Anticommuting sets for the transverse-field Ising model on a graph of six sites and eight bonds

Each site has a spin ½ with Pauli matrices X, Y, Z, and a string is a product of these. Enclose the lowest eigenvalue E₀ of
  (a) H = −Z₁Z₂ − 4Z₂Z₃ − 4Z₂Z₄ − Z₃Z₄ − Z₃Z₅ − 4Z₃Z₆ − 4Z₄Z₅ − Z₄Z₆ − 2X₁ − 3X₂ − 2X₃ − 2X₄ − 2X₅ − 2X₆
  (b) H = −2Z₁Z₂ − 2Z₂Z₃ − 2Z₂Z₄ − 2Z₃Z₄ − 2Z₃Z₅ − Z₃Z₆ − 2Z₄Z₅ − Z₄Z₆ − 3X₁ − 4X₂ − 4X₃ − 4X₄ − 4X₅ − 4X₆

Bounds are rounded outwards (lower ones down, upper ones up). Percentages come from the rounded numbers as printed.

(a) Giving each term its own lowest eigenvalue, E₀ ≥ −33. These terms anticommute:
  Z₁Z₂ with X₁, X₂
  Z₂Z₃ with X₂, X₃
  Z₂Z₄ with X₂, X₄
  Z₃Z₄ with X₃, X₄
  Z₃Z₅ with X₃, X₅
  Z₃Z₆ with X₃, X₆
  Z₄Z₅ with X₄, X₅
  Z₄Z₆ with X₄, X₆
A sum Σ aP of mutually anticommuting strings squares to Σ a², so it is at least −√(Σ a²). Splitting the terms into such groups,
  −2X₁ − Z₁Z₂ ≥ −√(4 + 1) = −√5
  −3X₂ − 4Z₂Z₃ ≥ −√(9 + 16) = −5
  −2X₃ − Z₃Z₄ ≥ −√(4 + 1) = −√5
  −2X₄ − 4Z₂Z₄ ≥ −√(4 + 16) = −2√5
  −2X₅ − 4Z₄Z₅ ≥ −√(4 + 16) = −2√5
  −2X₆ − 4Z₃Z₆ ≥ −√(4 + 16) = −2√5
  −Z₃Z₅ − Z₄Z₆ ≥ −2 (term by term)
and E₀ ≥ −7 − 8√5 ≥ −24.8886.

Putting a = ⟨P⟩ gives Σ⟨P⟩² ≤ 1 on any such set. These inequalities can be added with weights, even where the sets overlap. The weighted sets
  4 × {Z₁Z₂, X₁}
  6 × {Z₂Z₃, X₂}
  2 × {Z₂Z₃, X₃}
  4 × {Z₂Z₄, X₂}
  4 × {Z₂Z₄, X₄}
  2 × {Z₃Z₄, X₃}
  2 × {Z₃Z₅, X₃}
  1 × {Z₄Z₅, X₄}
  7 × {Z₄Z₅, X₅}
  1 × {Z₃Z₆, X₃}
  7 × {Z₃Z₆, X₆}
  2 × {Z₄Z₆, X₄}
add up to 4⟨Z₁Z₂⟩² + 8⟨Z₂Z₃⟩² + 8⟨Z₂Z₄⟩² + 2⟨Z₃Z₄⟩² + 2⟨Z₃Z₅⟩² + 8⟨Z₃Z₆⟩² + 8⟨Z₄Z₅⟩² + 2⟨Z₄Z₆⟩² + 4⟨X₁⟩² + 10⟨X₂⟩² + 7⟨X₃⟩² + 7⟨X₄⟩² + 7⟨X₅⟩² + 7⟨X₆⟩² ≤ 42. By Cauchy–Schwarz, with each squared coupling divided by its coefficient in that sum,
  ⟨H⟩² ≤ 42·(1/4 + 16/8 + 16/8 + 1/2 + 1/2 + 16/8 + 16/8 + 1/2 + 4/4 + 9/10 + 4/7 + 4/7 + 4/7 + 4/7) = 5853/10,
so E₀ ≥ −24.1930.

For an upper bound, take these blocks side by side (unnormalized, with Z = 1 on ↑):
  2|↑⟩ + 3|↓⟩ on site 1, with ⟨X₁⟩ = 12/13, ⟨Z₁⟩ = −5/13
  |↑⟩ + 5|↓⟩ on site 2, with ⟨X₂⟩ = 5/13, ⟨Z₂⟩ = −12/13
  |↑⟩ + 7|↓⟩ on site 3, with ⟨X₃⟩ = 7/25, ⟨Z₃⟩ = −24/25
  |↑⟩ + 7|↓⟩ on site 4, with ⟨X₄⟩ = 7/25, ⟨Z₄⟩ = −24/25
  |↑⟩ + 5|↓⟩ on site 5, with ⟨X₅⟩ = 5/13, ⟨Z₅⟩ = −12/13
  |↑⟩ + 5|↓⟩ on site 6, with ⟨X₆⟩ = 5/13, ⟨Z₆⟩ = −12/13
A term's mean is the product of its parts' means in the blocks. This gives ⟨H⟩ = −(−5/13)·(−12/13) − 4·(−12/13)·(−24/25) − 4·(−12/13)·(−24/25) − (−24/25)·(−24/25) − (−24/25)·(−12/13) − 4·(−24/25)·(−12/13) − 4·(−24/25)·(−12/13) − (−24/25)·(−12/13) − 2·(12/13) − 3·(5/13) − 2·(7/25) − 2·(7/25) − 2·(5/13) − 2·(5/13) ≤ −22.8858.

Hence −24.1930 ≤ E₀ ≤ −22.8858, a gap of 5.7% of the trial energy's depth below the spectrum's mean (at 0). Numerically (uncertified) E₀ ≈ −23.0250, so the lower bound has 89% of the slack. In the numerical ground state the sets have Σ⟨P⟩² ≈ 0.99, 0.95, 0.88, 0.95, 0.88, 0.94, 0.84, 0.86, 0.96, 0.86, 0.96, 0.84. Equality in the bound would need, among other things, ⟨X₃⟩ ≈ 0.50, ⟨X₄⟩ ≈ 0.50 and ⟨X₂⟩ ≈ 0.52, where that state has 0.25, 0.25 and 0.37.

(b) Term by term, E₀ ≥ −37. Grouping the terms,
  −3X₁ − 2Z₁Z₂ ≥ −√(9 + 4) = −√13
  −4X₂ − 2Z₂Z₃ ≥ −√(16 + 4) = −2√5
  −4X₃ − 2Z₃Z₄ ≥ −√(16 + 4) = −2√5
  −4X₄ − 2Z₂Z₄ ≥ −√(16 + 4) = −2√5
  −4X₅ − 2Z₄Z₅ ≥ −√(16 + 4) = −2√5
  −4X₆ − Z₃Z₆ ≥ −√(16 + 1) = −√17
  −2Z₃Z₅ − Z₄Z₆ ≥ −3 (term by term)
and E₀ ≥ −3 − 8√5 − √13 − √17 ≥ −28.6173.

The weighted sets
  5 × {Z₁Z₂, X₁}
  5 × {Z₂Z₃, X₂}
  1 × {Z₂Z₄, X₂}
  4 × {Z₂Z₄, X₄}
  5 × {Z₃Z₄, X₃}
  1 × {Z₃Z₅, X₃}
  4 × {Z₃Z₅, X₅}
  2 × {Z₄Z₅, X₄}
  3 × {Z₄Z₅, X₅}
  3 × {Z₃Z₆, X₆}
  3 × {Z₄Z₆, X₆}
add up to 5⟨Z₁Z₂⟩² + 5⟨Z₂Z₃⟩² + 5⟨Z₂Z₄⟩² + 5⟨Z₃Z₄⟩² + 5⟨Z₃Z₅⟩² + 3⟨Z₃Z₆⟩² + 5⟨Z₄Z₅⟩² + 3⟨Z₄Z₆⟩² + 5⟨X₁⟩² + 6⟨X₂⟩² + 6⟨X₃⟩² + 6⟨X₄⟩² + 7⟨X₅⟩² + 6⟨X₆⟩² ≤ 36. By Cauchy–Schwarz,
  ⟨H⟩² ≤ 36·(4/5 + 4/5 + 4/5 + 4/5 + 4/5 + 1/3 + 4/5 + 1/3 + 9/5 + 16/6 + 16/6 + 16/6 + 16/7 + 16/6) = 25476/35,
so E₀ ≥ −26.9794.

For an upper bound, take these blocks side by side:
  5|↑↑⟩ + 2|↑↓⟩ + 3|↓↑⟩ + 2|↓↓⟩ on sites 1 and 2, with ⟨X₁⟩ = 19/21, ⟨X₂⟩ = 16/21, ⟨Z₂⟩ = 13/21, ⟨Z₁Z₂⟩ = 8/21
  6|↑↑↑⟩ + 3|↑↑↓⟩ + 2|↑↓↑⟩ + 2|↑↓↓⟩ + 2|↓↑↑⟩ + 2|↓↑↓⟩ + |↓↓↑⟩ + 2|↓↓↓⟩ on sites 3, 4 and 5, with ⟨X₃⟩ = ⟨X₄⟩ = 8/11, ⟨Z₃⟩ = ⟨Z₄⟩ = 20/33, ⟨X₅⟩ = 28/33, ⟨Z₃Z₄⟩ = 17/33, ⟨Z₃Z₅⟩ = ⟨Z₄Z₅⟩ = 5/11
  4|↑⟩ + 3|↓⟩ on site 6, with ⟨X₆⟩ = 24/25, ⟨Z₆⟩ = 7/25
This gives ⟨H⟩ = −2·(8/21) − 2·(13/21)·(20/33) − 2·(13/21)·(20/33) − 2·(17/33) − 2·(5/11) − (20/33)·(7/25) − 2·(5/11) − (20/33)·(7/25) − 3·(19/21) − 4·(16/21) − 4·(8/11) − 4·(8/11) − 4·(28/33) − 4·(24/25) ≤ −24.2645.

Hence −26.9794 ≤ E₀ ≤ −24.2645, a gap of 11% of the trial energy's depth below the spectrum's mean (at 0). Numerically E₀ ≈ −25.2739, so the lower bound has 63% of the slack. In the ground state the sets have Σ⟨P⟩² ≈ 0.99, 0.87, 0.87, 0.82, 0.87, 0.81, 0.93, 0.81, 0.93, 0.98, 0.98. Equality in the bound would need, among other things, ⟨Z₁Z₂⟩ ≈ 0.53, ⟨X₃⟩ ≈ 0.89 and ⟨X₄⟩ ≈ 0.89, where that state has 0.32, 0.81 and 0.81.